Moment hierarchy for the transverse-field Ising ferromagnet on the star lattice with the short diagonals of its dodecagons, J = (−1, −1, −1), h = 3

Spins 1/2 with Pauli matrices X, Y, Z sit on the infinite star lattice with the short diagonals of its dodecagons. Its 2D cell has six sites (A1 to A6), and A6(0,−1) is A6 shifted by (0,−1) cells. Each cell's 21 bonds form three symmetry classes:
class 1, J₁ = −1: A1–A2, A1–A4, A2–A4, A3–A5, A3–A6, A5–A6 (making triangles)
class 2, J₂ = −1: A1–A6(0,−1), A2–A5(−1,0), A3–A4 (making dimers)
class 3, J₃ = −1: A1–A3, A1–A3(0,−1), A1–A5(−1,0), A1–A5(0,−1), A2–A3, A2–A3(−1,0), A2–A6(−1,0), A2–A6(0,−1), A4–A5, A4–A5(−1,0), A4–A6, A4–A6(0,−1) (short diagonals, making a connected net)
H = Σ J ZᵢZⱼ − h Σ Xᵢ counts each bond once, with h = 3. Bound the ground-state energy per site, e.

Bounds and proved ranges are rounded outwards (lower ends down, upper ends up), and a tiny safety margin can shift even round values. Gaps and percentages come from the printed numbers.

Let z₁, z₂, z₃ be the means of ⟨ZZ⟩ over each class and x that of ⟨X⟩ over the sites. Then e = −z₁ − 0.5 z₂ − 2z₃ − 3x. Squares give a first bound. Products are symmetrized, so that anticommuting strings cancel, and a string outside H is bounded by ±1.
Call A1 site 0 and A2, A4, A6(0,−1), A3, A3(0,−1), A5(−1,0), A5(0,−1) sites 1 to 7, with T₁ = Z₀Z₁+Z₀Z₂, T₂ = Z₀Z₃, T₃ = Z₀Z₄+Z₀Z₅+Z₀Z₆+Z₀Z₇ and T₄ = X₀. For V = −1.68 + 0.22 T₁ + 0.22 T₂ + 0.19 T₃ + T₄,
  0 ≤ V² = 2.8224 − 0.7392 T₁ − 0.7392 T₂ − 0.6384 T₃ − 3.36 T₄ + 0.0484 T₁² + 0.0968 T₁T₂ + 0.0836 T₁T₃ + 0.44 T₁T₄ + 0.0484 T₂² + 0.0836 T₂T₃ + 0.44 T₂T₄ + 0.0361 T₃² + 0.38 T₃T₄ + T₄².
On average T₁ = 2z₁, T₂ = z₂, T₃ = 4z₃, T₄ = x, T₁² = 2 + 2z₁, T₁T₂ = 2z₃, T₁T₃ ≤ 4 + 2z₂ + 2z₃, T₁T₄ = 0, T₂² = 1, T₂T₃ ≤ 2 + 2z₁, T₂T₄ = 0, T₃² ≤ 14 + 2z₁, T₃T₄ = 0 and T₄² = 1, so −1.1422 z₁ − 0.572 z₂ − 2.1928 z₃ − 3.36 x ≥ −4.9746.
Multiplying by 0.8755 gives e ≥ −4.35527 + R, with the remainder R = −0.000004 z₁ + 0.00079 z₂ − 0.08021 z₃ − 0.05832 x (rounded away from zero). Since z₁ ≤ 1, z₂ ≥ −1, z₃ ≤ 1 and x ≤ 1, R ≥ −0.13933. So e ≥ −4.4946.

Any state bounds e from above. These repeat a unit along the given cell vectors, perhaps with commuting or disjoint gates on top, so that interval arithmetic can evaluate them on the infinite lattice.
optimized unit | repeated by | e ≤
six unentangled spins | (1,0) (0,1) | −4.1428
six spins with 21 commuting gates exp(−iθSᶻSᶻ), one a bond, in local axes | (1,0) (0,1) | −4.1480
one 16-site and one 8-site cluster | (2,−2) (1,1) | −4.1463
one 12-site cluster joined by two 4-site gates | (1,0) (1,−2) | −4.1476

The matrix ⟨P†Q⟩ over any list of operators is positive semidefinite in every state. A ground state averaged over symmetries keeps its energy, so entries can be equated under translations and 12 point operations, and many vanish or coincide by spin symmetries and time reversal. Optimizing over the remaining entries, or moments, is a semidefinite program, whose dual certificate is verified in interval arithmetic. The list is centred on A1, with 1 included, and reach is the sum of an operator's sites' distances from the centre, in bonds. For example, with A1, A2, A6(0,−1), A3 as sites 0 to 3, the matrix's real part includes
P \ Q | Z₀ | Z₁ | Z₂ | Z₃ | iY₀
Z₀ | 1 | z₁ | z₂ | z₃ | x
Z₁ | z₁ | 1 | z₃ | z₃ | 0
Z₂ | z₂ | z₃ | 1 | ⟨Z₂Z₃⟩ | 0
Z₃ | z₃ | z₃ | ⟨Z₂Z₃⟩ | 1 | 0
iY₀ | x | 0 | 0 | 0 | 1

rung | operators added (how many) | moments | e ≥ | relative gap to −4.1480 | uncertified z₁, z₂, z₃, x | seconds
1 | X, Y, Z to reach 1 (24); H's own bond strings to reach 1 (7) | 42 | −4.2314 | 2.0% | 0.79, 0.79, 0.79, 0.49 | <0.1
2 | X, Y, Z to reach 2 (66); H's own bond strings to reach 4 (55) | 372 | −4.1918 | 1.1% | 0.81, 0.81, 0.80, 0.46 | 0.2
3 | other Pauli strings on bonds to reach 2 (136) | 1279 | −4.1565 | 0.20% | 0.81, 0.81, 0.80, 0.45 | 2
4 | X, Y, Z to reach 4 (243); other Pauli strings on bonds to reach 3 (312) | 4228 | −4.1511 | 0.075% | 0.81, 0.81, 0.81, 0.44 | 29

Starting from rung 3's −4.1565, each group of operators is either dropped or extended by one shell, and the extensions' gains were used to choose rung 4:
operators | e ≥ if dropped | next reach (how many) | moments | e ≥ if extended
X, Y, Z | −4.1636 | 3 (144) | 1755 | −4.1542
H's own bond strings | −4.1573 | 5 (99) | 1721 | −4.1564
other Pauli strings on bonds | −4.1918 | 3 (312) | 2997 | −4.1521
Dropping other Pauli strings on bonds costs most, 0.0353 or 415% of that rung's gap. Of the extensions that were run, that of other Pauli strings on bonds gains most, 0.0044 or 52% of that rung's gap.

Rung 4 raises the −4.4946 worked out above to −4.1511, with a separate certificate that isn't printed. So −4.1511 ≤ e ≤ −4.1480, which is 0.0052 to 0.0083 below the unentangled state's −4.1428. Quantum Monte Carlo on 864 sites at temperature 1/10 gives an uncertified −4.1474 ± 0.0010, which is 0.0006 above the upper bound, but within its error of it. Minimizing and maximizing a mean under rung 3 and e ≤ −4.1480 bounds it too.
symmetry-averaged mean | rung 4, uncertified | best trial state | proved range
z₁ | 0.809 | 0.812 | 0.757 to 0.848
z₂ | 0.809 | 0.812 | 0.756 to 0.848
z₃ | 0.809 | 0.812 | not run
x | 0.440 | 0.436 | 0.394 to 0.499
ZZ on A1–A5 (2 steps) | 0.804 | not run | 0.748 to 0.847
ZZ on A1–A4(0,−1) (2 steps) | 0.805 | not run | 0.750 to 0.847
ZZ on A1–A1(1,0) (3 steps) | 0.804 | not run | 0.743 to 0.849
ZZ on A1–A3(1,−1) (3 steps) | 0.804 | not run | not run
ZZ on A1–A6(−1,1) (4 steps) | 0.804 | not run | not run

At other values of h, rung 3 and a state with commuting gates, its repeating unit and angles chosen afresh for each row, give these bounds, beside the rung's uncertified means:
h | e ≥ | e ≤ | relative gap | z₁ | z₂ | z₃ | x | ZZ on A1–A5
0 | −3.5001 | −3.4999 | 0.0057% | 1.00 | 1.00 | 1.00 | 0.00 | 1.00
1 | −3.5717 | −3.5714 | 0.0084% | 0.98 | 0.98 | 0.98 | 0.14 | 0.98
2 | −3.7885 | −3.7867 | 0.048% | 0.92 | 0.92 | 0.92 | 0.29 | 0.92
4 | −4.6842 | −4.6600 | 0.52% | 0.64 | 0.64 | 0.64 | 0.61 | 0.63
5 | −5.3790 | −5.3311 | 0.90% | 0.43 | 0.43 | 0.42 | 0.78 | 0.39
7 | −7.1722 | −7.1536 | 0.26% | 0.14 | 0.14 | 0.12 | 0.96 | 0.06